A ring of 25 squares around 1/6 of a flux quantum

· · · A B C D E ·
· · · F G H I J K
· L M N O ○ P Q ·
R S T U V W X Y ·

A flux f = 1/6 threads the hole ○, and the lettered unit squares are field-free, with Neumann walls. Bound the lowest eigenvalue λ₁ of the continuum magnetic Laplacian.

Bounds, including those on the difference between two levels, are rounded outwards (lower ones down, upper ones up). Gaps and that difference come from the printed bounds.

For an upper bound, let ψ have constant modulus, and let its phase change only across the strips from the hole to the outside: W of length 1; CH and PQ of length 2; LMNO of length 4. They add like resistors, to Σ1/length = 9/4, so λ₁ ≤ (π/3)²/(25×9/4) ≤ 0.0195.

From below, split ψ into its means on the squares and a remainder, which costs at least π². That gives 1/λ₁ ≤ 1/a + 1/π², where a is the lowest level of the squares' graph Laplacian, with the phase π/3 on VW. Less 0.00752, that matrix has these Gaussian pivots:

square | neighbours | diagonal | pivot
A | B F | 1.99248 | 1.992
B | A C G | 2.99248 | 2.491
C | B D H | 2.99248 | 2.591
D | C E I | 2.99248 | 2.607
E | D J | 1.99248 | 1.609
F | A G N | 2.99248 | 2.371
G | B F H O | 3.99248 | 2.870
H | C G I | 2.99248 | 2.004
I | D H J P | 3.99248 | 2.765
J | E I K Q | 3.99248 | 2.744
K | J | 0.99248 | 0.628
L | M S | 1.99248 | 1.992
M | L N T | 2.99248 | 2.491
N | F M O U | 3.99248 | 3.017
O | G N V | 2.99248 | 1.966
P | I Q X | 2.99248 | 2.478
Q | J P Y | 2.99248 | 1.736
R | S | 0.99248 | 0.992
S | L R T | 2.99248 | 1.364
T | M S U | 2.99248 | 1.402
U | N T V | 2.99248 | 1.442
V | O U W | 2.99248 | 1.207
W | V X | 1.99248 | 1.164
X | P W Y | 2.99248 | 1.412
Y | Q X | 1.99248 | 0.00017

All 25 are positive, so a > 0.00752 and λ₁ ≥ 0.00751. On Crouzeix–Raviart triangles of diameter h:

h | edges | Liu's bound | linear Ritz | gap/Ritz | time
1 | 165 | 0.0081 | 0.0101 | 20% | 20 ms
1/2 | 630 | 0.00861 | 0.00942 | 8.6% | 40 ms
1/4 | 2460 | 0.00884 | 0.00917 | 3.6% | 70 ms
1/8 | 9720 | 0.00893 | 0.00907 | 1.5% | 0.4 s

Given Liu's bound on a higher level, Lehmann–Goerisch with quartic elements encloses two.

f | graph bound | given | λ₁ | λ₂ | strips' bound
1/10 | 0.00273 | λ₃ ≥ 0.411 | 0.003291 to 0.003292 | 0.1497 to 0.1498 | 4π²/5625 ≤ 0.00702
1/6 | 0.00751 | λ₃ ≥ 0.397 | 0.008996 to 0.008998 | 0.1447 to 0.1448 | 4π²/2025 ≤ 0.0195
1/5 | 0.0106 | λ₃ ≥ 0.389 | 0.01280 to 0.01281 | 0.1412 to 0.1414 | 16π²/5625 ≤ 0.0281
3/10 | 0.0229 | λ₃ ≥ 0.368 | 0.02729 to 0.02730 | 0.1277 to 0.1278 | 4π²/625 ≤ 0.0632
2/5 | 0.0369 | λ₃ ≥ 0.355 | 0.04366 to 0.04367 | 0.1118 to 0.1119 | 64π²/5625 ≤ 0.113
9/20 | 0.0426 | λ₃ ≥ 0.351 | 0.05012 to 0.05013 | 0.1054 to 0.1055 | 9π²/625 ≤ 0.143
1/2 | 0.0448 | λ₃ ≥ 0.35 | 0.05275 to 0.05276 | 0.1028 to 0.1029 | 4π²/225 ≤ 0.176

At f = 1/2 they avoid crossing by 0.0500 to 0.0502, and the lower quartic state has these probabilities, in percent and uncertified:

  ·   ·   · 5.2 4.7 3.9 3.2 2.8   ·
  ·   ·   · 5.2 4.5 3.5 2.5 2.3 2.4
  · 8.0 6.9 5.3 3.9   ○ 1.1 1.3   ·
9.0 8.2 6.9 5.0 2.8 0.5 0.2 0.7   ·